Stretching zero-point energy of (Z)-1,2-dibromoethylene

Consider the 5 bonds of (Z)-1,2-dibromoethylene (SMILES Br/C=C\Br), leaving out all other motion: 1 and 2 are C–Br (1.883 Å, a = 1.63 Å⁻¹); 3 is C–C (1.334 Å, a = 1.87 Å⁻¹); 4 and 5 are C–H (1.092 Å, a = 1.93 Å⁻¹). With Δrᵢ a bond's extension and aᵢ its Morse parameter, let xᵢ = aᵢΔrᵢ ∈ ℝ, pᵢ = −i∂/∂xᵢ and yᵢ = 1 − exp(−xᵢ). Wilson's kinetic matrix and B3LYP/def2-SVP force constants, rounded and without couplings under 0.4%, give symmetric matrices g and f. In cm⁻¹, H = p·gp + y·fy, with

p·gp = 4.3(p₁² + p₂²) + 9.82p₃² + 67.5(p₄² + p₅²) − 5(p₁p₃ + p₂p₃) − 3.5(p₁p₄ + p₂p₅) − 5.1(p₃p₄ + p₃p₅),
y·fy = 31100(y₁² + y₂²) + 70200y₃² + 38200(y₄² + y₅²) + 340y₁y₂ + 6600(y₁y₃ + y₂y₃) + 810(y₁y₄ + y₂y₅) − 390(y₁y₅ + y₂y₄) + 530(y₃y₄ + y₃y₅).

Bound its lowest eigenvalue E. All claims are about this model, not about experiment.

Bounds, including any figure marked "at least", are rounded outwards (lower ones down, upper ones up); within lower bounds, ε and d·η/2 are rounded up, and the bonds' energies down. The percentages below come from the printed numbers.

Uncoupled, each bond would be a Morse oscillator with energy √(gᵢᵢfᵢᵢ) − gᵢᵢ/4, in all 2·364.616 + 827.824 + 2·1588.896 = 4734.848. Since |2gᵢⱼpᵢpⱼ| ≤ ε(gᵢᵢpᵢ² + gⱼⱼpⱼ²) for ε = |gᵢⱼ|/√(gᵢᵢgⱼⱼ), and likewise for f, paying for the cross terms leaves the shares (0.512, 0.512, 0.03, 0.797, 0.797) of the gᵢᵢ and (0.905, 0.905, 0.846, 0.976, 0.976) of the fᵢᵢ. So E ≥ 2·248.37 + 132.19 + 2·1402.79 = 3434.51, and with one quantum in bond 3 the next level is at least 3698.47.

Completing a square with any vector field F(x) gives p·gp ≥ div F − F·g⁻¹F. Take F = N(y − η) for a matrix N with diagonal d, so that div F = Σdᵢ(1 − yᵢ), and put η = f⁻¹d/2. What remains is a quadratic form, and

E ≥ tr N − d·η/2 whenever f − Nᵀg⁻¹N ⪰ 0.

For N = diag(202, 202, 462.3, 1472.5, 1472.5) that matrix has the pivots 19200, 19000, 34200, 2840, 8.13, and E ≥ 3811.3 − 29.56. The choice N = √(gf) makes the matrix vanish. Its trace is half the sum of the harmonic frequencies 592.6, 725.5, 1653.8, 3211.1, 3221.4, which before their rounding is at least 4702.19. It has d = (342.69, 342.69, 808.40, 1604.20, 1604.20) and η = (0.00480, 0.00480, 0.00515, 0.0209, 0.0209), whose unrounded values give d·η/2 ≤ 37.31.

From above, take the product of exp(−bᵢ(1 − mᵢ)xᵢ + bᵢyᵢ), with b = (85.04, 85.04, 84.55, 23.79, 23.79) and means ⟨y⟩ = m = (0.00515, 0.00515, 0.00527, 0.021, 0.021). Its energy is 2348.84 (kinetic) + 2348.77 (variances) + 37.87 (m·fm). Ritz's method multiplies it by polynomials in y. Each distance below is to the best opposite bound, 4664.88 or 4665.05, relative to the anharmonic correction 37.31.

method | bound | distance | time
N diagonal | ≥ 3781.74 | 2370% | 20 ms
N on bonds that meet (17 entries) | ≥ 4629.1 | 96% | 30 ms
N full (25 entries) | ≥ 4664.88 | 0.46% | 9 ms
degree 0 (1 function) | ≤ 4735.5 | 189% | 30 ms
degree 2 (21 functions) | ≤ 4670.1 | 14% | 30 ms
degree 4 (126 functions) | ≤ 4665.44 | 1.5% | 40 ms
degree 6 (462 functions) | ≤ 4665.08 | 0.54% | 50 ms
degree 8 (1287 functions) | ≤ 4665.05 | 0.46% | 70 ms

Temple's inequality cannot start, since 3698.47 is 967 below the trial energy. So 4664.88 ≤ E ≤ 4665.05 for (Z)-1,2-dibromoethylene, and the uncoupled value is too high by at least 69.

Forcing some entries of N to zero, and maximizing its trace again, shows what the 5 kinds of pair with the largest |NᵢⱼNⱼᵢ| are worth; the loss is the fall in the lower bound. Couplings are relative to the geometric mean of the diagonal, and the correlation of the y's is the Ritz state's.

pairs | bonds | in g | in f | correlation | loss
(1,3) (2,3) | C–Br, C–C | −0.385 | 0.071 | −0.223 | 280
(3,4) (3,5) | C–C, C–H | −0.099 | 0.005 | −0.050 | 130
(1,4) (2,5) | C–Br, C–H | −0.103 | 0.012 | −0.049 | 130
(1,2) | C–Br, C–Br | 0 | 0.005 | −0.039 | 29
(1,5) (2,4) | C–Br, C–H | 0 | −0.006 | −0.001 | 7.4

For other masses, recalculate the full N, and the Ritz value at degree 8 with b and m adapted to the new g. A deuteron on bond 4 makes g₄₄ = 36.37 and 4240.82 ≤ E ≤ 4241.01.

Gaps and ratios use the printed bounds unless stated. Intermediate decimals and uncertified values are each rounded from full precision. The final lower bound is that of the full N, kept to eight decimals.